Flux 0 or π in the spinless t–V model on the zigzag ladder

Spinless fermions move on an infinite one-dimensional lattice. The bonds are of two types:
  α (first neighbours): j–(j+1), with t = 1, V = 2
  β (second neighbours): j–(j+2), with t = 0.5, V = 1
Each site has four bonds.

  H = Σ_bonds [−t T_ij + V n_i n_j],

with T_ij = c†_i c_j + h.c. and n_i = c†_i c_i. In a second model t has the opposite sign on j–(j+2), in every cell. Which has the lower ground-state energy per site e, at n = 1/4, 1/3, 1/2, 2/3 and 3/4 fermions per site?

Bounds are rounded outwards (lower ones down, upper ones up). Gaps come from the printed numbers.

Only the product of signs around a ring matters. The mean diagonal element of the k-th power of the matrix −t_ij sums closed walks of k steps. For k = 2 to 5 it is 2.5, −3, 12.375 and −27.5 in the first model, and 2.5, 3, 12.375 and 27.5 in the second, so rings of three sites tell them apart.

Lower bounds come from Anderson's argument. In a symmetry-averaged state equivalent terms have equal means, so one cell of H − μ Σ n_i has the same mean as any cluster operator h with the same total coefficient for each type of term. That mean is at least the lowest level of h over all particle numbers. In the second model the symmetries may change signs of c, so within a type a hopping on a reversed bond counts with a minus sign. The coefficients are optimized on the sites 0 1 2 3 4 5, and then on 0 1 2 3 4 5 6 7 8 9 10 11 12, in 2 s a point. Upper bounds are from matrix-product states of bond dimension up to 56. The gap between the two is given relative to the energy that the upper bound gains over uncorrelated sites, filled at random.

For the first model at n = 1/2, with sites numbered from 1 as listed, the coefficients on six sites, at μ = 3.95, round to
  h = −0.23(T_12 + T_56)/2 − 0.6(T_23 + T_45)/2 − 0.17 T_34 − 0.33(T_13 + T_46)/2 − 0.17(T_24 + T_35)/2 + 0.02(n_1 n_2 + n_5 n_6)/2 + 0.69(n_2 n_3 + n_4 n_5)/2 + 1.29 n_3 n_4 − 0.01(n_1 n_3 + n_4 n_6)/2 + 1.01(n_2 n_4 + n_3 n_5)/2 − 0.08(n_1 + n_6)/2 − 1.34(n_2 + n_5)/2 − 2.53(n_3 + n_4)/2.
With 0, 1, 2, … fermions the lowest levels are about 0.00, −1.62, −2.122, −2.124, −2.120, −2.06, −0.95. The proved minimum gives e ≥ −2.1239 + 3.95 × 0.5 = −0.1489. A separate certificate, not shown, has less rounded coefficients, and its own minimum over all particle numbers gives −0.1477.

For the second, the coefficients on six sites, at μ = 2.06, round to
  h = −0.24(T_12 + T_56)/2 − 0.59(T_23 + T_45)/2 − 0.17 T_34 + 0.33(T_13 + T_46)/2 + 0.17(T_24 + T_35)/2 + 0.02(n_1 n_2 + n_5 n_6)/2 + 0.7(n_2 n_3 + n_4 n_5)/2 + 1.28 n_3 n_4 + (n_2 n_4 + n_3 n_5)/2 + 0.06(n_1 + n_6)/2 − 0.38(n_2 + n_5)/2 − 1.74(n_3 + n_4)/2.
The levels are about 0.00, −1.11, −1.166, −1.178, −1.176, −0.67, 0.94. The proved minimum gives e ≥ −1.1779 + 2.06 × 0.5 = −0.1479. A separate certificate with less rounded coefficients gives −0.1477.

The table's other lower bounds, including all those on 13 sites, come from separate certificates that are not shown. Unless stated otherwise, what follows uses the better lower bound in each row.
n | model | lower bound, 6 sites | lower bound, 13 sites | upper bound | uncorrelated sites | gap
1/4 | first | −0.6047 | −0.5709 | −0.5582 | 0.1875 | 1.7%
1/4 | second | −0.3198 | −0.3048 | −0.2995 | 0.1875 | 1.1%
1/3 | first | −0.6170 | −0.5540 | −0.5408 | 0.3333 | 1.5%
1/3 | second | −0.3361 | −0.3154 | −0.3099 | 0.3333 | 0.86%
1/2 | first | −0.1477 | −0.1119 | −0.1038 | 0.7500 | 0.95%
1/2 | second | −0.1477 | −0.1119 | −0.1038 | 0.7500 | 0.95%
2/3 | first | 0.6639 | 0.6846 | 0.6901 | 1.3333 | 0.86%
2/3 | second | 0.3830 | 0.4460 | 0.4592 | 1.3333 | 1.5%
3/4 | first | 1.1802 | 1.1951 | 1.2005 | 1.6875 | 1.1%
3/4 | second | 0.8953 | 0.9291 | 0.9418 | 1.6875 | 1.7%

The second energy minus the first lies, at
  n = 1/4: between −0.3048 + 0.5582 = 0.2534 and −0.2995 + 0.5709 = 0.2714, so the first model is lower.
  n = 1/3: between −0.3154 + 0.5408 = 0.2254 and −0.3099 + 0.5540 = 0.2441, so the first model is lower.
  n = 1/2: between −0.1119 + 0.1038 = −0.0081 and −0.1038 + 0.1119 = 0.0081, so these bounds do not decide. The energies are in fact equal: up to signs of c the second model reverses every t, and so does particle–hole conjugation.
  n = 2/3: between 0.4460 − 0.6901 = −0.2441 and 0.4592 − 0.6846 = −0.2254, so the second model is lower.
  n = 3/4: between 0.9291 − 1.2005 = −0.2714 and 0.9418 − 1.1951 = −0.2533, so the second model is lower.
The 6-site bounds already decide n = 1/4, 1/3, 2/3 and 3/4. By continuity the two energies cross between n = 1/3 and 2/3.